A wire network of nine cells at flux 1/10 per square

1 2 3 ·
4 2 2 5
6 7 8 9

Equal digits mark the unit squares of one cell, and thin wires follow the cells' outlines. With f = 1/10 flux quanta per square, bound the lowest eigenvalue λ of (−i d/ds − a)², where a is the vector potential along a wire and junctions are Kirchhoff. In a superconductor, λ sets the Little–Parks shift of Tc.

Bounds are rounded outwards (lower ones down, upper ones up). Percentages come from the printed bounds.

From the picture's lower left corner, the junctions are at A(1, 3), B(2, 3), C(0, 2), D(1, 2), E(3, 2), F(0, 1), G(1, 1), H(2, 1), I(3, 1), J(4, 1), K(1, 0), L(2, 0), M(3, 0). A ring of length P whose flux is δ from an integer costs at least (2πδ/P)². Share out each wire's kinetic energy among rings:

cells enclosed | wires | P | flux | level | share | share×level ≥
3 | BE BE′ | 4 | 1/10 | π²/400 | 2/5 | 0.0098
6 | FG FK GK | 4 | 1/10 | π²/400 | 2/5 | 0.0098
9 | IJ IM JM | 4 | 1/10 | π²/400 | 3/10 | 0.0074
5, 9 | EI EJ IM JM | 6 | 1/5 | π²/225 | 3/10 | 0.0131
6, 7 | FG FK GH HL KL | 6 | 1/5 | π²/225 | 1/10 | 0.0043
8, 9 | HI HL IJ JM LM | 6 | 1/5 | π²/225 | 1/5 | 0.0087
1, 2, 3 | AB AC BE CD DG EI GH HI | 10 | 1/2 | π²/100 | 1/5 | 0.0197
1, 4, 6 | AC AD CF DG FK GK | 8 | 3/10 | 9π²/1600 | 1/5 | 0.0111
2, 4, 5 | AB AD BE′ CD CF EJ FG GH HI IJ | 12 | 1/2 | π²/144 | 1/10 | 0.0068
2, 4, 7 | AB AD BE′ CD CF EI FG GK HI HL KL | 12 | 1/2 | π²/144 | 1/5 | 0.0137
2, 5, 8 | AB AD BE′ DG EJ GH HL IJ IM LM | 12 | 1/2 | π²/144 | 1/5 | 0.0137
1, 2, 3, 4 | AB AC BE CF EI FG GH HI | 10 | 3/5 | 4π²/625 | 1/10 | 0.0063
1, 4, 6, 7 | AC AD CF DG FK GH HL KL | 10 | 2/5 | 4π²/625 | 1/10 | 0.0063
2, 3, 7, 8 | AB AD BE DG EI GK IM KL LM | 10 | 3/5 | 4π²/625 | 1/10 | 0.0063
2, 3, 5, 7, 8 | AB AD BE DG EJ GK IJ IM KL LM | 12 | 7/10 | π²/400 | 1/10 | 0.0024
4, 6, 7, 8, 9 | CD CF DG FK GH HI IJ JM KL LM | 12 | 1/2 | π²/144 | 1/10 | 0.0068
5, 6, 7, 8, 9 | EI EJ FG FK GH HI JM KL LM | 12 | 1/2 | π²/144 | 1/10 | 0.0068

No wire's shares may exceed 1 in all, and each wire collects share×level from every ring through it. The phase θ is for later.

wire | cells beside it | ℓ | θ = 2πf∫x dy | share used | cost per probability
AB | 2 | 1 | 0 | 1 | 0.0197 + 0.0068 + 0.0137 + 0.0137 + 0.0063 + 0.0063 + 0.0024 = 0.0689
AC | 1 | 2 | 0 | 3/5 | 0.0197 + 0.0111 + 0.0063 + 0.0063 = 0.0434
AD | 1, 2 | 1 | −π/5 | 1 | 0.0111 + 0.0068 + 0.0137 + 0.0137 + 0.0063 + 0.0063 + 0.0024 = 0.0603
BE | 3 | 2 | −3π/5 | 9/10 | 0.0098 + 0.0197 + 0.0063 + 0.0063 + 0.0024 = 0.0445
BE′ | 2, 3 | 2 | −2π/5 | 9/10 | 0.0098 + 0.0068 + 0.0137 + 0.0137 = 0.0440
CD | 1, 4 | 1 | 0 | 3/5 | 0.0197 + 0.0068 + 0.0137 + 0.0068 = 0.0470
CF | 4 | 1 | 0 | 4/5 | 0.0111 + 0.0068 + 0.0137 + 0.0063 + 0.0063 + 0.0068 = 0.0510
DG | 2, 4 | 1 | −π/5 | 1 | 0.0197 + 0.0111 + 0.0137 + 0.0063 + 0.0063 + 0.0024 + 0.0068 = 0.0663
EI | 2, 5 | 1 | −3π/5 | 1 | 0.0131 + 0.0197 + 0.0137 + 0.0063 + 0.0063 + 0.0068 = 0.0659
EJ | 5 | 2 | −4π/5 | 4/5 | 0.0131 + 0.0068 + 0.0137 + 0.0024 + 0.0068 = 0.0428
FG | 4, 6 | 1 | 0 | 1 | 0.0098 + 0.0043 + 0.0068 + 0.0137 + 0.0063 + 0.0068 = 0.0477
FK | 6 | 2 | 0 | 1 | 0.0098 + 0.0043 + 0.0111 + 0.0063 + 0.0068 + 0.0068 = 0.0451
GH | 2, 7 | 1 | 0 | 1 | 0.0043 + 0.0197 + 0.0068 + 0.0137 + 0.0063 + 0.0063 + 0.0068 + 0.0068 = 0.0707
GK | 6, 7 | 1 | −π/5 | 1 | 0.0098 + 0.0111 + 0.0137 + 0.0063 + 0.0024 = 0.0433
HI | 2, 8 | 1 | 0 | 1 | 0.0087 + 0.0197 + 0.0068 + 0.0137 + 0.0063 + 0.0068 + 0.0068 = 0.0688
HL | 7, 8 | 1 | −2π/5 | 4/5 | 0.0043 + 0.0087 + 0.0137 + 0.0137 + 0.0063 = 0.0467
IJ | 5, 9 | 1 | 0 | 1 | 0.0074 + 0.0087 + 0.0068 + 0.0137 + 0.0024 + 0.0068 = 0.0458
IM | 8, 9 | 1 | −3π/5 | 1 | 0.0074 + 0.0131 + 0.0137 + 0.0063 + 0.0024 = 0.0429
JM | 9 | 2 | −4π/5 | 1 | 0.0074 + 0.0131 + 0.0087 + 0.0068 + 0.0068 = 0.0428
KL | 7 | 1 | 0 | 4/5 | 0.0043 + 0.0137 + 0.0063 + 0.0063 + 0.0024 + 0.0068 + 0.0068 = 0.0466
LM | 8 | 1 | 0 | 4/5 | 0.0087 + 0.0137 + 0.0063 + 0.0024 + 0.0068 + 0.0068 = 0.0447

The cheapest wire bounds the whole, so λ ≥ 0.0428, set by EJ and JM. From above, London's trial state has constant modulus. If its phase winds (0, 1, 0, 0, 0, 0, 0, 0, 0) times around the cells, its loop currents 2πj obey Kirchhoff's equations, with lengths as resistances and winding − flux as the source:

4j₁ − j₂ − j₄ = −1/10
−j₁ + 8j₂ − 2j₃ − j₄ − j₅ − j₇ − j₈ = 1 − 3/10
−2j₂ + 4j₃ = −1/10
−j₁ − j₂ + 4j₄ − j₆ = −1/10
−j₂ + 4j₅ − j₉ = −1/10
−j₄ + 4j₆ − j₇ = −1/10
−j₂ − j₆ + 4j₇ − j₈ = −1/10
−j₂ − j₇ + 4j₈ − j₉ = −1/10
−j₅ − j₈ + 4j₉ = −1/10

Thus j ≈ (−0.0077, 0.0833, 0.0166, −0.0143, −0.0122, −0.0327, −0.0164, −0.0163, −0.0321), and Σj×(right side) ≈ 0.06982. Times 4π², over the total length 27, this gives λ ≤ 0.1021. The windings (0, 0, 0, 0, 0, 0, 0, 0, 0) give the next-lowest value, 0.1405.

Solving on each wire gives an exact count. The levels below k² number Σ⌊kℓ/π⌋ plus the negative pivots of the Hermitian matrix with diagonal Σ cot kℓ and off-diagonals −Σexp(iθ)/sin kℓ.

Here every kℓ is below π, so only the pivots count.

k | pivots, A to M | count
0.3059 | 7.76, 4.60, 7.25, 5.26, 4.69, 5.44, 6.93, 7.91, 9.04, 3.20, 3.83, 3.92, 0.0020 | 0
0.306 | 7.76, 4.59, 7.24, 5.26, 4.69, 5.44, 6.93, 7.91, 9.04, 3.20, 3.83, 3.92, −0.0021 | 1

The count gives 0.093574 ≤ λ ≤ 0.093636. The rings reach 46% of that upper bound, and London's exceeds it by 9.0%.

The three methods at this and other fields:

flux f | rings' bound, best shares | λ | London's bound | windings
1/12 | 0.0428 | 0.0882 to 0.0883 | 0.0976 | (0, 0, 0, 0, 0, 0, 0, 0, 0)
1/10 | 0.0456 | 0.093574 to 0.093636 | 0.103 | (0, 1, 0, 0, 0, 0, 0, 0, 0)
1/6 | 0.0685 | 0.130 to 0.131 | 0.139 | (0, 1, 0, 0, 0, 0, 0, 0, 0)
1/4 | 0.0869 | 0.242 to 0.243 | 0.360 | (0, 1, 0, 0, 0, 0, 0, 0, 0)
1/3 | 0.0593 | 0.347 to 0.348 | 0.483 | (0, 1, 0, 1, 0, 0, 0, 1, 0)
5/12 | 0.0930 | 0.425 to 0.426 | 0.556 | (0, 2, 0, 0, 0, 1, 0, 0, 1)
1/2 | 0.133 | 0.465 to 0.466 | 0.548 | (0, 2, 0, 1, 0, 0, 1, 0, 1)